Using the spin of an open shell in a 2-RDM bound: 6 electrons in 6 orbitals of Fe(NH)₂ with its Fe–N4 bond stretched to 2.60 Å

Fe(NH)₂, linear at the metal, with its Fe–N4 bond stretched from 1.65 to 2.60 Å. It lies along z. Bond lengths in Å: Fe–N2 1.65. We keep 6 electrons in 6 atom-centred combinations of ROHF/def2-SVP orbitals of the triplet, and freeze the other 36. They are 1 = sd(Fe→N2), 2 = sp(N2→Fe), 3 = dxz(Fe), 4 = py(N2), 5 = dxy(Fe), 6 = px(N4).

H = Σ h_pq E_pq + ½ Σ (pq|rs)(E_pq E_rs − δ_qr E_ps), where E_pq = a_p†a_q + b_p†b_q, and a and b annihilate up and down electrons. Our bounds are for this finite model, defined by these rounded integrals, with h_pq = h_qp, (pq|rs) = (qp|rs) = (rs|pq) and all others zero. All energies are in millihartree.
h11 = −2303, h22 = −3030, h33 = −3045, h44 = −2430, h55 = −2984, h66 = −1021, h12 = −311, h36 = 10
(11|11) = 438, (11|22) = 334, (11|33) = 560, (11|44) = 314, (11|55) = 551, (11|66) = 220, (22|22) = 791, (22|33) = 376, (22|44) = 582, (22|55) = 363, (22|66) = 150, (33|33) = 837, (33|44) = 363, (33|55) = 789, (33|66) = 209, (44|44) = 556, (44|55) = 363, (44|66) = 144, (55|55) = 871, (55|66) = 199, (66|66) = 698
(12|12) = 12, (13|13) = 17, (14|14) = 8, (15|15) = 18, (16|16) = 3, (23|23) = 4, (24|24) = 79, (25|25) = 1, (26|26) = 3, (34|34) = 5, (35|35) = 32, (36|36) = 1, (45|45) = 5, (46|46) = 1
(11|12) = −4, (11|36) = 5, (22|12) = 40, (33|12) = −9, (33|36) = 10, (44|12) = 25, (44|36) = 2, (55|12) = −12, (55|36) = 10, (66|12) = −17, (66|36) = 12
(13|23) = 1, (13|26) = −1, (13|45) = −3, (14|24) = 11, (14|35) = −2, (15|25) = −3, (15|34) = 4, (16|26) = −1, (23|26) = −2, (24|35) = 3, (25|34) = −1, (35|56) = 1

How cheaply can we narrow the window on the energy E of the lowest triplet, and how much comes from its spin alone? The variational 2-RDM (two-electron reduced density matrix) lower bound, or bootstrap, is a semidefinite program. Its unknowns are the one- and two-body moments (expectation values), and it minimizes ⟨H⟩ under conditions that the true state meets. The moments that it finds, the minimizer, need not be those of any state. They can be taken real, and averaged over spin rotations and the changes of orbitals' signs that leave H unchanged. For an open shell, averaging over rotations makes the program smaller but the bound weaker. We start with the sum rules ⟨N⟩ = 6, ⟨E_pq N⟩ = 6⟨E_pq⟩ and ⟨S²⟩ = 2, and with ⟨O†O⟩ ≥ 0 for every O that removes two electrons (the P condition), adds two (Q) or moves one (G). Our plan from the start is to take the state with Sz = S in place of the average over rotations. In the first step we compare that with some cheap conditions, and then we set a target for the gap. At each later step we try further conditions, going on to larger ones, up to a limit, if none gains much. We shortlist them by their results, and from that list keep the cheapest that meets the target, or else the cheapest that gains at least three quarters as much as the best.

For orbital 1, say, α1 = a1†a1, β1 = b1†b1, α1′ = 1 − α1, n1 = E11, m1 = 2 − n1, q1 = n1 − 1, S1 is its spin, and z1 and s1 project on zero and single occupation. A configuration lists the number of electrons in each orbital. The upper bound comes from a trial state, here the lowest triplet eigenvector, at −10248.672. Its main configurations, with their weights rounded down, are 022110 63.9%, 112110 20.8%, 021111 9.5%, 111111 4.1%, 202110 1.0%, 201111 0.27%. Numbers are computed in floating point unless they are called proved. Proved bounds are rounded outwards. Unproved energies and gains can be off by 1 in their last digit, as we round them so that they add up. Working uses the printed numbers, an expectation value given without working uses the unrounded moments, and a 0 may be a small number rounded.

Step 1. P, Q and G give −10252.120, which leaves a gap of 3.448. We show a few of the moments, rounded, in units of 10⁻⁴. We mostly pick ones that differ a lot from the trial state's, or that a test below depends on.
moment | meaning | trial state | minimizer
m3 | holes in dxz(Fe) | 1412 | 1789
m3q5 | holes in dxz(Fe) times excess electrons in dxy(Fe) | 0 | 138
S1·S2 | spin correlation of sd(Fe→N2) and sp(N2→Fe) | −1872 | −1958
S1·S4 | spin correlation of sd(Fe→N2) and py(N2) | −99 | −211
S2·S4 | spin correlation of sp(N2→Fe) and py(N2) | 94 | 184
S5·S6 | spin correlation of dxy(Fe) and px(N4) | −251 | −442
E12 | an electron from sp(N2→Fe) to sd(Fe→N2) | 6880 | 6939
Against the trial state, the minimizer changes the terms of H that move no electrons by +2.11. Among the others, it saves most on moving an electron from sp(N2→Fe) to sd(Fe→N2) (−2.74), then an electron from dxz(Fe) to px(N4) (−1.72).

In this step we search separately for inequalities that involve the total spin, and reserve up to two numbered tests for them, even if other kinds of test promise more. To find the other numbered tests, we scan thousands of simple inequalities at the minimizer, and pick a few that it breaks, favouring short ones with a large estimated gain.

(1) Let T = S1 + S2 + S4, the spin of sd(Fe→N2), sp(N2→Fe) and py(N2), and R = S − T. They must couple to spin 1, so T·S = ½(S² + T² − R²) is 0 if T² = 0, and otherwise has these ranges: T² = ¾, −½ to 1; T² = 2, −1 to 2; T² = 15/4, −3/2 to 5/2. So 4 T² − 3 T·S ≥ 0.
⟨T²⟩ = ⟨¾ s1 + ¾ s2 + ¾ s4 + 2 S1·S2 + 2 S1·S4 + 2 S2·S4⟩ = ¾(2612) + ¾(2624) + ¾(9925) + 2(−1958) + 2(−211) + 2(184) ≈ 7401
⟨T·R⟩ = ⟨S1·S3 + S1·S5 + S1·S6 + S2·S3 + S2·S5 + S2·S6 + S3·S4 + S4·S5 + S4·S6⟩ = 18 + 21 + (−15) + (−14) + (−5) + 15 + 124 + 2478 + (−60) = 2562
With T·S = T² + T·R, ⟨4 T² − 3 T·S⟩ = ⟨T² − 3 T·R⟩ = 7401 − 3(2562) = −285, which is impossible. The trial state gives 7.9.

(2) While py(N2) holds one electron, the other orbitals have spin ½ or 3/2, to make 1 in all. Then S4·S = ½(S² + S4² − (S − S4)²) is 1 or −½. So S4·S ≤ s4.
⟨S4·S⟩ = ⟨¾ s4 + S1·S4 + S2·S4 + S3·S4 + S4·S5 + S4·S6⟩ = ¾(9925) + (−211) + 184 + 124 + 2478 + (−60) ≈ 9959
⟨s4 − S4·S⟩ = 9925 − 9959 = −34, which is impossible. The trial state gives 9.5. Mixing in 34/43.5 ≈ 78% of the trial state would repair it, so alone it can close at most that much of the gap.

(3) X = m3 − 2 q5 takes integer values, so X² ≥ X.
⟨X⟩ = ⟨m3 − 2 q5⟩ = 1789 − 2(−65) = 1919
⟨X²⟩ = ⟨4 + m3 + 2 z3 − 4 s5 − 4 m3q5⟩ = 40000 + 1789 + 2(16) − 4(9931) − 4(138) = 1545
⟨½X(X − 1)⟩ = ½(1545) − ½(1919) = −187, which is impossible. The trial state gives 8.7.

Erdahl's T1 condition is ⟨O†O + OO†⟩ ≥ 0 for any sum O of products of three annihilators. The three-body terms cancel. T2 is like T1, but for products of a creator followed by two annihilators. T2′ extends T2 by letting each of its two squares add its own single annihilators, on any of the same orbitals, to O. Braces limit O to some orbitals. Three sets in braces give the orbitals for each of O's three factors. Doublet or quartet limits O to that spin. We can ask that a few orbitals have a positive reduced density matrix, with only the electron numbers and spins that the other orbitals can complete. Its higher moments are new unknowns, shared with any other condition on those orbitals.
A condition's cost is its number of Lagrange multipliers: one for an equation or inequality, and r(r + 1)/2 for each spin block with r rows, which makes 2034 for P, Q and G. Its least eigenvalue is that of its matrix at the current minimizer, in the moments' units, with a row for each distinct product of operators. Its gain is the rise in the bound when we add it and solve again. A density matrix has a row for each allowed state. Higher moments are chosen to make the least eigenvalue as large as possible, even where kept conditions share them.
Instead of averaging over rotations, we can take the member |ψ⟩ of the multiplet with Sz = S. Its up and down moments are then separate unknowns, the sum rules say that N↑ − 4, N↓ − 2 and S₊ = Σ a_p†b_p annihilate it, and each block has one change in Sz instead of one spin.
To search for good orbitals for a type of condition, we estimate the gains of many choices, solve with up to three of the most promising, and list the best. Other candidates may just take the orbitals of a numbered test. In all we solve with 14 conditions, and list 11.
condition | cost | least eigenvalue | gain
(2) alone | 1 | – | 0.060
(3) alone | 1 | – | 0.912
(1) alone | 1 | – | 0.254
(2) for every choice of orbitals | 6 | – | 0.060
(1) for every choice of orbitals | 20 | – | 0.254
(3) for every choice of orbitals | 30 | – | 0.947
T2′ on {3,6}†{4,5}{4,5} | 139 | −77 | 0.633
quartet T1 | 210 | −4.6 | 0.087
density matrix of {2,3,5,6} | 813 | −2.0 | 1.744
T1 on {1,2,3,5,6} | 875 | −86 | 1.227
P, Q and G for Sz = S | 5772 | – | 2.698
Taking Sz = S gains most in this table, but we put a low cap on the others' cost. Adding all of T1 instead would gain 2.022 at a cost of 2695. As planned, we take Sz = S from now on, and the gap falls to 0.750. We set a target of 0.07.

Step 2.
moment | meaning | trial state | minimizer
m3q5 | holes in dxz(Fe) times excess electrons in dxy(Fe) | 0 | 25
α3 − β3 | spin density of dxz(Fe) | 362 | 430
α6 − β6 | spin density of px(N4) | −299 | −339
S1·S2 | spin correlation of sd(Fe→N2) and sp(N2→Fe) | −1872 | −1906
S2·S5 | spin correlation of sp(N2→Fe) and dxy(Fe) | 8 | −33

(4) X = β1 + α6 − β2′ takes integer values, so X(X − 1) ≥ 0.
⟨½X(X − 1)⟩ = ⟨β2′ − β1β2′ + β1α6 − β2′α6⟩ = 1454 − 1447 + 104 − 118 = −7, which is impossible. The trial state gives 4.1. So alone it can close at most 7/11.1 ≈ 63% of the gap.

(5) X = m3 − q5, or 3 less the electrons in dxz(Fe) and dxy(Fe), takes integer values, so X² ≥ X.
⟨X⟩ = ⟨m3 − q5⟩ = 1471 − 10 = 1461
⟨X²⟩ = ⟨1 + 3 α3′ + 3 β3′ − α5 − β5 + 2 α3′β3′ − 2 α3′α5 − 2 β3′α5 − 2 α3′β5 − 2 β3′β5 + 2 α5β5⟩ = 10000 + 3(521) + 3(950) − 9967 − 43 + 2(8) − 2(521) − 2(921) − 2(11) − 2(43) + 2(11) = 1449
⟨½X(X − 1)⟩ = ½(1449) − ½(1461) = −6, which is impossible. The trial state gives 7.5. So alone it can close at most 6/13.5 ≈ 44% of the gap.

Spin-resolved P, Q and G count only the part of O|ψ⟩ whose spin equals its Sz = M ≥ 0. With O′ = [S₊, O] and O″ = [S₊, O′], its squared norm is ⟨O†O⟩ − ⟨O′†O′⟩/(2M + 2) + ⟨O″†O″⟩/(2(2M + 2)(2M + 3)).
We solve with 14 conditions, and list 10.
condition | cost | least eigenvalue | gain
(4) alone | 1 | – | 0.057
(5) alone | 1 | – | 0.028
density matrix of {3,5} | 26 | – | 0.034
T1 on {1,2,3} | 92 | −5.5 | 0.111
density matrix of {1,2,3} | 205 | – | 0.336
T2 on {4}†{1,3}{1,2,3,6} | 336 | −9.6 | 0.157
spin-resolved P | 906 | −3.3 | 0.022
spin-resolved Q | 906 | −2.6 | 0.015
T2′ on {4}†{1,2,3}{1,3,6} | 972 | −9.6 | 0.167
spin-resolved G | 3960 | −5.8 | 0.135
We keep the density matrix of {1,2,3}, and the gap falls to 0.414.

Step 3. The unit is now 10⁻⁵.
moment | meaning | trial state | minimizer
q5 | excess electrons in dxy(Fe) | −1 | 60
α3 − β3 | spin density of dxz(Fe) | 3623 | 3998
α6 − β6 | spin density of px(N4) | −2987 | −3168
S1·S5 | spin correlation of sd(Fe→N2) and dxy(Fe) | −50 | 271
E63 | an electron from dxz(Fe) to px(N4) | −48676 | −48944

(6) An orbital that is empty or doubly occupied acts as a spin ½ (Anderson's pseudospin), which adding a pair flips. W = ¼[(n2 − 1)(n5 − 1) − (E25² + E52²)] is a product of the pseudospins of sp(N2→Fe) and dxy(Fe). It is ¼ or −¾ if neither is singly occupied, and otherwise 0. So W ≤ ¼(1 − s5).
⟨¼(1 − s5) − W⟩ = ⟨½ − ¼ α2′ − ¼ β2′ − ½ α5 − ½ β5 + ¼ α2′α5 + ¼ β2′α5 + ¼ α2′β5 + ¼ β2′β5 + ½ α5β5 + a5†b5†b2a2⟩ = 50000 − ¼(13460) − ¼(14468) − ½(99631) − ½(428) + ¼(13376) + ¼(14331) + ¼(59) + ¼(114) + ½(60) + (−2) = −13.5, which is impossible. The trial state gives 2.6. So alone it can close at most 13.5/16.1 ≈ 84% of the gap.

We solve with 13 conditions, and list 9.
condition | cost | least eigenvalue | gain
(6) alone | 1 | – | 0.020
(6) for every choice of orbitals | 30 | – | 0.029
density matrix of {3,4,5} | 205 | – | 0.091
T2 on {4}†{1,3}{1,2,3,6} | 336 | −67 | 0.089
T1 on {1,3,4,5} | 620 | −65 | 0.130
T2′ on {3,6}†{3,4}{4,5} | 854 | −69 | 0.071
spin-resolved Q | 906 | −23 | 0.014
spin-resolved P | 906 | −16 | 0.004
spin-resolved G | 3960 | −72 | 0.074
We keep T1 on {1,3,4,5}, and the gap falls to 0.284.

Step 4.
moment | meaning | trial state | minimizer
m3 | holes in dxz(Fe) | 14119 | 14432
m3q4 | holes in dxz(Fe) times excess electrons in py(N2) | 1 | −37
α3 − β3 | spin density of dxz(Fe) | 3623 | 3834
α6 − β6 | spin density of px(N4) | −2987 | −3095
S2·S5 | spin correlation of sp(N2→Fe) and dxy(Fe) | 76 | −29
Against the trial state, the minimizer changes the terms of H that move no electrons by +0.252. Among the others, it saves most on moving an electron from dxz(Fe) to px(N4) (−0.296).

(7) W = ¼[(n3 − 1)(n4 − 1) + (E34² + E43²)] is a product of the pseudospins of dxz(Fe) and py(N2). It is ¼ or −¾ if neither is singly occupied, and otherwise 0. So W ≤ ¼(1 − s4).
⟨¼(1 − s4) − W⟩ = ⟨½ − ¼ α3′ − ¼ β3′ − ½ α4 − ½ β4 + ¼ α3′α4 + ¼ β3′α4 + ¼ α3′β4 + ¼ β3′β4 + ½ α4β4 − a4†b4†b3a3⟩ = 50000 − ¼(5299) − ¼(9133) − ½(99926) − ½(82) + ¼(5248) + ¼(9074) + ¼(7) + ¼(66) + ½(18) − 0 = −4.25, which is impossible. The trial state gives 2. So alone it can close at most 4.25/6.25 ≈ 68% of the gap.

(8) This tests the amplitude for moving two electrons from dxz(Fe) to sd(Fe→N2) and sp(N2→Fe) with the T1 operators u = a3b3b5, v = a1b2b5 and w = a3b5b6, writing (u,v) for ⟨u†v + vu†⟩.
(u,u) = ⟨α3β3β5 + α3′β3′β5′⟩ = ⟨β5 + α3′β3′ − α3′β5 − β3′β5⟩ = 365 + 83 − 42 − 358 = 48
(v,v) = ⟨α1β2β5 + α1′β2′β5′⟩ = ⟨β2′ − α1β2′ + α1β5 − β2′β5⟩ = 14471 − 1403 + 72 − 90 = 13050
(w,w) = ⟨α3β5β6 + α3′β5′β6′⟩ = ⟨α3′ − α3′β5 − α3′β6 + β5β6⟩ = 5299 − 42 − 27 + 0 = 5230
(u,v) = ⟨a1†b2†b3a3⟩ = 776
(u,w) = ⟨b6†b3α3′ − b6†b3β5⟩ = −364 − 0 = −364
(v,w) = ⟨−a3†b6†b2a1⟩ = 282
For O = 17u − v + w, (O,O) = 289(48) + 13050 + 5230 − 34(776) + 34(−364) − 2(282) = −7172, which is impossible. The trial state gives 2773.

We solve with 22 conditions, and list 12. From a long list like this one we also drop some at random, but never the best of all.
condition | cost | least eigenvalue | gain
(7) alone | 1 | – | 0.003
(8) with any coefficients | 6 | −25 | 0.050
density matrix of {3,4} | 26 | – | 0.031
T2′ on {3}†{4}{4} | 30 | −35 | 0.031
T1 on {4,5,6} | 92 | −18 | 0.017
density matrix of {1,3,4} | 205 | – | 0.076
spin-resolved P | 906 | −19 | 0.005
spin-resolved Q | 906 | −21 | 0.003
T2 on {4,5}†{2,3}{1,3,6} | 1166 | −53 | 0.067
T2 on {1,2,3,6}†{4,5}{3,4,5} | 2136 | −42 | 0.060
T1 on {1,2,3,5,6} | 2660 | −43 | 0.141
spin-resolved G | 3960 | −34 | 0.048
We keep T1 on {1,2,3,5,6}, and the gap falls to 0.143.

Step 5.
moment | meaning | trial state | minimizer
m2q4 | holes in sp(N2→Fe) times excess electrons in py(N2) | 1 | 25
n1q4 | electrons in sd(Fe→N2) times excess electrons in py(N2) | 0 | 21
α3 − β3 | spin density of dxz(Fe) | 3623 | 3848
α6 − β6 | spin density of px(N4) | −2987 | −3182
S4·S6 | spin correlation of py(N2) and px(N4) | −988 | −1192

(9) This tests a diagonal element of T1 on sp(N2→Fe) and py(N2), with u = a2a4b4.
(u,u) = ⟨α2α4β4 + α2′α4′β4′⟩ = ⟨α2′ − α2′α4 − α2′β4 + α4β4⟩ = 13368 − 13366 − 20 + 5 = −13, which is impossible. The trial state gives 4.3.

(10) W = ¼[(n1 − 1)(n4 − 1) − (E14² + E41²)] is a product of the pseudospins of sd(Fe→N2) and py(N2). It is ¼ or −¾ if neither is singly occupied, and otherwise 0. So W ≤ ¼(1 − s4).
⟨¼(1 − s4) − W⟩ = ⟨¼ α1 + ¼ β1 − ¼ α1α4 − ¼ β1α4 − ¼ α1β4 − ¼ β1β4 + ½ α4β4 + a1†b1†b4a4⟩ = ¼(13489) + ¼(14463) − ¼(13426) − ¼(14454) − ¼(70) − ¼(25) + ½(5) + (−5) = −8.25, which is impossible. The trial state gives 1.7.

We solve with 19 conditions, and list 12.
condition | cost | least eigenvalue | gain
T1 on {2}{4}{4} | 2 | −13 | 0.009
T1 on {2,4} | 6 | −13 | 0.009
density matrix of {1,4} | 26 | – | 0.008
density matrix of {1,2,4} | 205 | – | 0.042
density matrix of {1,3,4} | 205 | – | 0.033
T2 on {1,2}†{1,4}{2,4} | 462 | −14 | 0.016
spin-resolved Q | 906 | −3.5 | 0.001
spin-resolved P | 906 | −2.9 | 0.000
T2′ on {1,2,4} | 1896 | −18 | 0.020
T1 on {1,2,3,4,5} | 2660 | −23 | 0.066
spin-resolved G | 3960 | −37 | 0.022
T2 on {1,2,3,5,6}†{4}{1,2,3,4,5,6} | 7130 | −39 | 0.080
We keep T2 on {1,2,3,5,6}†{4}{1,2,3,4,5,6}, and the gap falls to 0.063.

That meets the target. All three spin-resolved conditions, in place of our additions, would leave 0.604. Leaving out each addition in turn would lose 0.088, 0.027, 0.081 and 0.080. For comparison, P, Q and G for Sz = S would leave 0.097 with all of T1 at a cost of 8610, or 0.001 with all of T2′ at a cost of 109632.

For the conditions that we kept, the Lagrange multipliers write H as a constant plus terms with nonnegative expectation values (a sum-of-squares certificate, too long to print). Rounding them and the trial state, checking in exact arithmetic and rounding the result outwards proves −10248.736 ≤ E ≤ −10248.671.
Evaluating the certificate in the trial state shows where the remaining gap is, rounded so as to add up: 0.004 in P, 0.004 in Q, 0.016 in G, 0.005 in the density matrix of {1,2,3}, 0.006 in T1 on {1,3,4,5}, 0.008 in T1 on {1,2,3,5,6} and 0.020 in T2 on {1,2,3,5,6}†{4}{1,2,3,4,5,6}.